Conserved strings in six Pauli strings on four qubits

Each site has a spin ½ with Pauli matrices X, Y, Z, and a string is a product of these. Find the lowest eigenvalue E₀, and the next, of
  (a) H = −X₁Y₂ − 4Z₁Y₃ − 3Z₁Y₄ + 4X₂Y₄ − 2X₃X₄ + 4Z₃Z₄
  (b) H = −X₁Y₂ − Z₁Y₃ − Z₁Y₄ − 2X₂Y₄ − X₃X₄ + Z₃Z₄
  (c) H = −2X₁Y₂ + 3Z₁Y₃ + Z₁Y₄ − 3X₂Y₄ + 3X₃X₄ + 3Z₃Z₄
  (d) H = 3X₁Y₂ − Z₁Y₃ + 2Z₁Y₄ + 2X₂Y₄ − X₃X₄ + 3Z₃Z₄

Lower bounds are rounded down. Percentages come from the rounded numbers as printed.

(a) A sum Σ aP of mutually anticommuting strings squares to Σ a², so it is at least −√(Σ a²). Splitting the terms into such groups,
  −X₁Y₂ − 3Z₁Y₄ ≥ −√(1 + 9) = −√10
  −4Z₁Y₃ − 2X₃X₄ ≥ −√(16 + 4) = −2√5
  4Z₃Z₄ + 4X₂Y₄ ≥ −√(16 + 16) = −4√2
and E₀ ≥ −4√2 − 2√5 − √10 ≥ −13.2913.

The independent strings q₁ = Y₃Y₄, q₂ = X₁Y₂X₃X₄ and q₃ = Z₁X₂Y₃Y₄ commute with each other and with every term, so each can be set to ±1. Since X₃X₄ = q₂·X₁Y₂, Z₃Z₄ = −q₁q₂·X₁Y₂, Z₁Y₄ = q₁·Z₁Y₃, X₂Y₄ = q₃·Z₁Y₃,
  H = (−1 − 2q₂ − 4q₁q₂)X₁Y₂ + (−4 − 3q₁ + 4q₃)Z₁Y₃.
Here X₁Y₂ and Z₁Y₃ anticommute. In a sector their sum is traceless, and gives a square root with either sign.

Each row is a sector. Its lowest level is the constant, if any, minus the length of each vector of coefficients.
q₁ q₂ q₃ | coefficients of X₁Y₂, Z₁Y₃ | lowest level
+ + + | (−7, −3) | −√58 ≈ −7.616
+ + − | (−7, −11) | −√170 ≈ −13.038
+ − + | (5, −3) | −√34 ≈ −5.831
+ − − | (5, −11) | −√146 ≈ −12.083
− + + | (1, 3) | −√10 ≈ −3.162
− + − | (1, −5) | −√26 ≈ −5.099
− − + | (−3, 3) | −3√2 ≈ −4.243
− − − | (−3, −5) | −√34 ≈ −5.831

Each choice of the q's and of the roots' signs holds one state. So E₀ = −√170 ≈ −13.0384, with one state. The next level is −√146, and the gap is −√146 + √170 ≈ 0.9554. The first bound was 1.9% too low.

(b) Grouping the terms,
  −X₁Y₂ − Z₁Y₃ ≥ −√(1 + 1) = −√2
  −X₃X₄ − Z₁Y₄ ≥ −√(1 + 1) = −√2
  Z₃Z₄ − 2X₂Y₄ ≥ −√(1 + 4) = −√5
and E₀ ≥ −2√2 − √5 ≥ −5.0645.

As before,
  H = (−1 − q₂ − q₁q₂)X₁Y₂ + (−1 − q₁ − 2q₃)Z₁Y₃.

q₁ q₂ q₃ | coefficients of X₁Y₂, Z₁Y₃ | lowest level
+ + + | (−3, −4) | −5
+ + − | (−3, 0) | −3
+ − + | (1, −4) | −√17 ≈ −4.123
+ − − | (1, 0) | −1
− + + | (−1, −2) | −√5 ≈ −2.236
− + − | (−1, 2) | −√5 ≈ −2.236
− − + | (−1, −2) | −√5 ≈ −2.236
− − − | (−1, 2) | −√5 ≈ −2.236

Each choice of the q's and of the roots' signs holds one state. So E₀ = −5, with one state. The next level is −√17, and the gap is 5 − √17 ≈ 0.8769. The first bound was 1.3% too low.

(c) Grouping the terms,
  −2X₁Y₂ + Z₁Y₄ ≥ −√(4 + 1) = −√5
  3Z₁Y₃ + 3X₃X₄ ≥ −√(9 + 9) = −3√2
  3Z₃Z₄ − 3X₂Y₄ ≥ −√(9 + 9) = −3√2
and E₀ ≥ −6√2 − √5 ≥ −10.7214.

As before,
  H = (−2 + 3q₂ − 3q₁q₂)X₁Y₂ + (3 + q₁ − 3q₃)Z₁Y₃.

q₁ q₂ q₃ | coefficients of X₁Y₂, Z₁Y₃ | lowest level
+ + + | (−2, 1) | −√5 ≈ −2.236
+ + − | (−2, 7) | −√53 ≈ −7.280
+ − + | (−2, 1) | −√5 ≈ −2.236
+ − − | (−2, 7) | −√53 ≈ −7.280
− + + | (4, −1) | −√17 ≈ −4.123
− + − | (4, 5) | −√41 ≈ −6.403
− − + | (−8, −1) | −√65 ≈ −8.062
− − − | (−8, 5) | −√89 ≈ −9.434

Each choice of the q's and of the roots' signs holds one state. So E₀ = −√89 ≈ −9.4340, with one state. The next level is −√65, and the gap is −√65 + √89 ≈ 1.3717. The first bound was 14% too low.

(d) Grouping the terms,
  3X₁Y₂ + 2Z₁Y₄ ≥ −√(9 + 4) = −√13
  −Z₁Y₃ − X₃X₄ ≥ −√(1 + 1) = −√2
  3Z₃Z₄ + 2X₂Y₄ ≥ −√(9 + 4) = −√13
and E₀ ≥ −√2 − 2√13 ≥ −8.6254.

As before,
  H = (3 − q₂ − 3q₁q₂)X₁Y₂ + (−1 + 2q₁ + 2q₃)Z₁Y₃.

q₁ q₂ q₃ | coefficients of X₁Y₂, Z₁Y₃ | lowest level
+ + + | (−1, 3) | −√10 ≈ −3.162
+ + − | (−1, −1) | −√2 ≈ −1.414
+ − + | (7, 3) | −√58 ≈ −7.616
+ − − | (7, −1) | −5√2 ≈ −7.071
− + + | (5, −1) | −√26 ≈ −5.099
− + − | (5, −5) | −5√2 ≈ −7.071
− − + | (1, −1) | −√2 ≈ −1.414
− − − | (1, −5) | −√26 ≈ −5.099

Each choice of the q's and of the roots' signs holds one state. So E₀ = −√58 ≈ −7.6158, with one state. The next level is −5√2, and the gap is −5√2 + √58 ≈ 0.5447. The first bound was 13% too low.